Barta's bound for the XY model on an 8-site fragment of the face-centred cubic lattice

For 8 spins 1/2, H = Σ (−SᵢˣSⱼˣ − SᵢʸSⱼʸ) over 15 bonds: 1–3, 1–5, 1–6, 1–7, 2–4, 2–6, 3–5, 3–6, 3–8, 4–6, 5–7, 5–8, 6–7, 6–8, 7–8. Bound the lowest energy E with total Sᶻ = 0, and the step from E to the lowest energy with Sᶻ = 1.

Bounds are rounded outwards (lower ones down, upper ones up) unless marked “about”, and the stars' minima are rounded down. Errors and the step's range come from the printed bounds.

Every exchange element is −1/2, though the graph has odd loops, so E ≥ min Hψ/ψ for any ψ > 0 on the 70 configurations with 4 spins down. If a counts antiparallel bonds, ψ = 1 has Hψ/ψ = −0.5a. As a is at most 10 and averages 15×2×4×4/(8×7) = 60/7, −5 ≤ E ≤ −4.285.

Take ψ = tᵃ with t = 1.1. Exchanging an antiparallel bond's spins adds −½t^(the change in a) to the diagonal energy. The worst configuration at each a:
a | configurations | down spins of the worst | Hψ/ψ
10 | 28 | {2,3,5,7} | −½(6 + 4t⁻²) ≥ −4.653
8 | 34 | {1,2,3,5} | −½(6t² + 2) ≥ −4.630
6 | 8 | {1,2,4,6} | −½(t⁴ + 3t² + 2) ≥ −3.548
So E ≥ −4.653. Raising t worsens the row a = 8, and lowering it a = 10. Numerically, those values of a hold 38% and 60% of the true state's weight.

For comparison, a star of d bonds with Sᶻ = m has its lowest level at −Δ/4 − ½√((d+1)²/4 + (Δ² − 1)m²) if |m| ≤ (d − 1)/2, where Δ = 0 is the zz coupling. Its polarized states, at Δd/4, lie higher. H is half the sum of the stars of 2, 4 and 6 bonds around every site, with the minima −½√(1.5² − 1×0.5²), −½√(2.5² − 1×0.5²) and −½√(3.5² − 1×0.5²), so E ≥ ½(−2×0.708 − 5×1.225 − 1.733) = −4.637.

The eigenvector certifies −4.46237 ≤ E ≤ −4.46236. Barta's and Rayleigh's bounds, each optimized, with parameters counted after symmetry and errors relative to that upper end:
  tᵃ (1 parameter): −4.646 (4.1%) and −4.403 (1.3%)
  a factor per bond (5 parameters): −4.4702 (0.18%) and −4.46230 (0.0013%)
  + pairs at distance 2 (5 parameters): −4.4702 (0.18%) and −4.46230 (0.0013%)
  + all pairs (5 parameters): −4.4702 (0.18%) and −4.46230 (0.0013%)
Rayleigh's best t is about 1.149, and at its unrounded value Barta's bound is about −5.0.

With 3 spins down, such functions give [−4.203, −4.1817]. So by them alone the step lies between −4.203 + 4.4623 = 0.2593 and −4.1817 + 4.4702 = 0.2885. That sector's eigenvector certifies [−4.18189, −4.18188], and the two eigenvectors narrow the difference to [0.28047, 0.28049].